The Hartree–Fock weight in MgNC, from energy moments

MgNC is linear, in the order Mg–N–C along z. It has Mg–N = 1.95 Å and N–C = 1.18 Å. Ĥ is the Coulomb Hamiltonian of 7 electrons (18 more are frozen) in 9 orbitals: 2π⁴ 8σ² 9σ¹ of Hartree–Fock (ROHF) in cc-pVDZ, and the lowest 5 of the 6 virtual combinations closest to the ANO-RCC-MB space. Its rounded integrals define a finite-basis problem, not the continuum one. Energies are in mEh, with totals counted from E(ROHF) = −291.941 Eh. The spin-averaged Fock levels are 2π −448 (66% on N), 8σ −430 (89% on C), 9σ −141 (98% on Mg), 3π 66 (95% on Mg), 10σ 243 (81% on Mg) and 4π 337 (64% on C). Percentages are uncertified weights of orbitals on atoms and, below, of vectors in excitations i → a of the ROHF determinant (only the largest are listed).

ψ is the lowest of 1524 ²A₁ states (in C₂v), with energy E₀. Bound w = |⟨Φ|ψ⟩|², for the ROHF determinant Φ, from its Lanczos coefficients a_k (diagonal) and b_k, which encode its energy moments, and a sharp floor under the second level. Bounds are rounded outwards. Widths are taken from the printed bounds; other table entries, intermediate steps and diagnostics use unrounded values.

As exceptions, (V/D)², the share of the variance and the share of the slack come from the printed numbers.

The second ²A₁ level (64% 8σ → 9σ), rounded down, is β = 124. A verified Cholesky factorization of Ĥ − β plus a rank-one term proves that only ψ lies below it (this step needs the whole matrix, and is not timed below). So w is Φ's whole weight below 124. These are the heaviest excitations in ψ, each with the norm V and mean energy D of its part of ĤΦ, and the first-order weight (V/D)² (all uncertified):
excitation | coupling V | energy D | (V/D)² | weight in ψ
2π² → 4π² | 269 | 1317 | 0.042 | 0.043
8σ² → 4π² | 71 | 861 | 0.0068 | 0.0059
8σ² → 3π 4π | 23 | 822 | 0.00078 | 0.0013
2π → 4π | 0.2 | 283 | 5.0×10⁻⁷ | 0.0012
2π² → 3π 4π | 31 | 1003 | 0.00096 | 0.0012

Their V² make up 97% of the variance, b₁² = 285.84². With a₁ = 0, Cantelli's inequality gives w ≥ 124²/(124² + 285.84²) ≈ 0.158. Next, a₂ = 1288.72, so the Ritz values are 644.36 ∓ √(644.36² + 285.84²) = −60.55 and 1349.27. As E₀ is below the first, averaging (Ĥ − 1349.27)² in Φ gives w ≤ (285.84² + 1349.27²)/1409.82² ≈ 0.958 (Gauss). For the other side, the pivots of the Lanczos matrix minus β start from d₁ = −124, with d₂ = 1288.72 − 124 + 285.84²/124 = 1823.6. Closing the chain with a* = β + b₂²/d₂ = 124 + 512.24²/1823.6 = 267.9 makes β an eigenvalue, with the levels −114.1, 124 and 1546.7 (Gauss–Radau) and the lowest eigenvector (1, −0.3992, 0.5354). No spectrum with these moments has less weight below β (Chebyshev–Markov–Stieltjes), so w ≥ 1/(1 + 0.3992² + 0.5354²) ≈ 0.691.

Repeating this for 10 steps (9 ms to find a_k and b_k), the lowest levels also enclose E₀ (Lehmann, Ritz). The last column uses the uncertified w = 0.94090:
k | a_k | b_k | d_k | a* | E₀ ≥ | E₀ ≤ | w ≥ | w ≤ | width/(1 − w)
1 | 0 | 286 | −124 | −535 | −659.0 | 0 | 0.158 | 1 | 14
2 | 1289 | 512 | 1824 | 268 | −114.2 | −60.5 | 0.691 | 0.958 | 4.5
3 | 2124 | 666 | 1856 | 363 | −71.9 | −66.1 | 0.906 | 0.947 | 0.69
4 | 1282 | 537 | 919 | 438 | −68.4 | −67.2 | 0.9331 | 0.9430 | 0.17
5 | 1667 | 914 | 1230 | 803 | −67.78 | −67.42 | 0.9384 | 0.9420 | 0.061
6 | 2666 | 1656 | 1862 | 1597 | −67.64 | −67.47 | 0.9398 | 0.9417 | 0.032
7 | 3443 | 1785 | 1846 | 1850 | −67.583 | −67.505 | 0.94044 | 0.94145 | 0.017
8 | 3212 | 1550 | 1362 | 1889 | −67.567 | −67.525 | 0.94065 | 0.94124 | 0.010
9 | 3345 | 1180 | 1456 | 1080 | −67.556 | −67.538 | 0.94080 | 0.94109 | 0.0049
10 | 2109 | 1278 | 1029 | 1711 | −67.5525 | −67.5440 | 0.94085 | 0.94101 | 0.0027

At k = 3, 85% of the slack is in the lower bound, whose spectrum puts 0.045 at 124. The true second level has 0.00097, and the heaviest excited levels have 0.0037 at 605 (49% 2π → 4π), 0.011 at 1170 (23% 2π² → 4π²) and 0.0024 at 1251 (12% 2π² 8σ² → 3π 4π³), uncertified. Lowering β to 28 or −29 would leave w ≥ 0.819 or 0.491. Knowing E₀ = −67.55 would give Eckart's w ≥ 124/191.55 ≈ 0.647, and Gordon's w ≤ 1/(1 + (67.55/285.84)²) ≈ 0.948, and then [0.913, 0.944] at k = 2, [0.9363, 0.9416] at k = 3 and [0.9401, 0.9413] at k = 4.

Varying N–C, with new orbitals each time:
N–C | b₁ | a₂ | b₂ | β | w ≥ (Cantelli) | w at k = 2 | w later | heaviest excitation
1.00 Å | 290 | 1551 | 477 | 114 | 0.134 | [0.747, 0.969] | [0.9582, 0.9609] at k = 5 | 2.9% 2π² → 4π²
1.18 Å | 286 | 1289 | 512 | 124 | 0.158 | [0.691, 0.958] | [0.9384, 0.9420] at k = 5 | 4.3% 2π² → 4π²
1.40 Å | 282 | 1086 | 573 | 101 | 0.113 | [0.544, 0.944] | [0.9057, 0.9108] at k = 6 | 6.2% 2π² → 4π²
1.60 Å | 284 | 986 | 647 | 19 | 0.004 | [0.194, 0.934] | [0.8629, 0.8666] at k = 9 | 6.6% 2π² → 4π²
1.90 Å | 318 | 1060 | 842 | −88 | none | [0, 0.929] | [0.7055, 0.7094] at k = 13 | 6.9% 2π → 3π

So w falls at each step from 1.00 Å to 1.90 Å.